Sturmian bounds for He₄H₆¹³⁺ as a piece of the honeycomb lattice

Nuclei 1–10, of charges 1, 1, 2, 2, 1, 1, 2, 2, 1, 1, are fixed in the xy plane at (0,0), (0,2), (2,0), (2,2), (3,1), (5,1), (6,0), (6,2), (8,0) and (8,2), with x in units of 0.3 and y in units of 0.3√3. An electron in ℝ³, at distances r₁, …, r₁₀ from them, has H = −½Δ − 1/r₁ − 1/r₂ − 2/r₃ − 2/r₄ − 1/r₅ − 1/r₆ − 2/r₇ − 2/r₈ − 1/r₉ − 1/r₁₀ in atomic units. We enclose its ground energy E.

Bounds are rounded outwards (lower ones down, upper ones up), and the ratios Mv/v up for E's lower bound and down for its upper one. Gaps and percentages of −E come from the printed bounds.

The point group D₂h makes the sites within {1,2,9,10}, {3,4,7,8} and {5,6} equivalent. The table gives the distances Rᵢⱼ, the potential of the other charges Zⱼ, and ⟨H⟩ (rounded up) in each nucleus's own 1s orbital. Distances, overlaps and matrices are shown rounded, but used unrounded.
site | to 1,2,9,10 | to 3,4,7,8 | to 5,6 | Σ Zⱼ/Rᵢⱼ | 1s energy
1 | 1.04, 2.4, 2.62 | 0.6, 1.2, 1.8, 2.08 | 1.04, 1.59 | 10.4 | −8.27
3 | 0.6, 1.2, 1.8, 2.08 | 1.04, 1.2, 1.59 | 0.6, 1.04 | 11.0 | −12.1
5 | 1.04 (×2), 1.59 (×2) | 0.6 (×2), 1.04 (×2) | 0.6 | 15.4 | −10.2
Site 3 gives E ≤ −12.1, and merging all 14 units of charge gives E ≥ −98.

In the inner product of −½Δ + k²/2, k/rᵢ = Σₙ Pᵢₙ/n, where Pᵢₙ projects on the n² Sturmians of shell n about site i (hydrogen orbitals, all with exponent k). So H ≥ −k²/2 exactly when K = Σ ZᵢPᵢₙ/n is at most k (Birman–Schwinger). Past shell N, replacing 1/n by 1/(N+1) raises K and gives a lower bound on E, while replacing it by 0 gives an upper bound. As Σₙ Pᵢₙ = 1, either leaves a finite matrix.

For N = 1, K ≤ 7 + ½Σ ZᵢPᵢ₁, and that sum's nonzero eigenvalues are those of Mᵢⱼ = S(Rᵢⱼ)Zⱼ, with the overlap S(R) = (1+kR)e^(−kR). For a positive v, the top one lies between the least and greatest (Mv)ᵢ/vᵢ (Collatz–Wielandt). At k = 8.1, S(0.6) = 0.045, S(1.04) = 0.0021, S(1.2) = 0.00064 and the rest are under 0.0005. Here are M, with its columns summed over equivalent sites, and a v:
M | 1,2,9,10 | 3,4,7,8 | 5,6 | v | Mv/v
1 | 1.002 | 0.092 | 0.002 | 1 | 1.097
3 | 0.046 | 2.006 | 0.047 | 1 | 2.100
5 | 0.004 | 0.190 | 1.045 | 1 | 1.240
So K ≤ 7 + 2.100/2 ≤ 8.1, and E ≥ −32.805.
For the upper bound, K ≥ Σ ZᵢPᵢ₁. At k = 3.35, S(0.6) = 0.403, S(1.04) = 0.138, S(1.2) = 0.090, S(1.59) = 0.031, S(1.8) = 0.017, S(2.08) = 0.0075, S(2.4) = 0.0029 and S(2.62) = 0.0015. Here are M, with its columns summed over equivalent sites, and a v:
M | 1,2,9,10 | 3,4,7,8 | 5,6 | v | Mv/v
1 | 1.142 | 1.036 | 0.169 | 3 | 3.607
3 | 0.518 | 2.518 | 0.541 | 6 | 3.408
5 | 0.338 | 2.165 | 1.403 | 7 | 3.403
So K reaches 3.403 ≥ 3.35, and E ≤ −5.61125.

More shells, with k tuned, give these bounds in interval arithmetic. Only functions invariant under D₂h are needed, as the ground state is positive.
N | functions | tail 14/(N+1) | lower | upper | gap/(−E) | time
1 | 3 | 7 | −32.1 | −5.7 | 181% | 20 ms
2 | 11 | 14/3 | −19.1 | −8.8 | 71% | 20 ms
3 | 27 | 7/2 | −15.8 | −11.4 | 30% | 20 ms
4 | 53 | 14/5 | −15.0 | −13.1 | 13% | 20 ms
6 | 146 | 2 | −14.67 | −14.36 | 2.1% | 40 ms
8 | 310 | 14/9 | −14.623 | −14.544 | 0.54% | 90 ms
12 | 931 | 14/13 | −14.607 | −14.586 | 0.14% | 0.9 s
15 | 1732 | 7/8 | −14.604 | −14.592 | 0.082% | 3.1 s
From N = 8 to 15 the gap falls like N^−3.0. The upper bound passes site 3's −12.1 by N = 4. An uncertified Ritz calculation in 502 Gaussians gives −14.599.

A cut only misprices the weight beyond it. Here, uncertified, are the N = 15 trial state's weights ⟨Pᵢₙ⟩ in percent, the Gaussians' ⟨1/rᵢ⟩ = −∂E/∂Zᵢ, and the same derivative of the N = 2 lower bound.
site | n=1 | 2 | 3 | 4 | 5 | 6 | n>6 | ⟨1/rᵢ⟩ | at N=2
1 | 1.2 | 6.7 | 18.0 | 25.4 | 22.2 | 14.0 | 12.5 | 0.817 | 1.87
3 | 11.4 | 21.7 | 29.2 | 22.6 | 9.7 | 2.9 | 2.5 | 1.31 | 2.62
5 | 29.7 | 37.6 | 21.3 | 8.4 | 1.7 | 0.4 | 0.9 | 1.89 | 2.23
So ⟨−½Δ⟩ ≈ −14.60 + 4×0.817 + 8×1.31 + 2×1.89 ≈ 2.9. Cutting only some sites from 8 shells to 2 drops the lower bound from −14.63 to −16.16 for {3,4,7,8} (10% of −E), −16.10 for {1,2,9,10} (10%) and −14.72 for {5,6} (0.62%).

Taking one nucleus away, with the others fixed, releases its repulsion less the rise in E:
removed | N | new E | repulsion lost | net energy released
1 | 8 | [−13.854, −13.788] | [10.426, 10.427] | [9.610, 9.689]
3 | 8 | [−12.540, −12.463] | [22.033, 22.034] | [19.892, 19.982]
5 | 10 | [−12.975, −12.934] | [15.366, 15.367] | [13.696, 13.750]
Losing nucleus 3 provably releases most among these.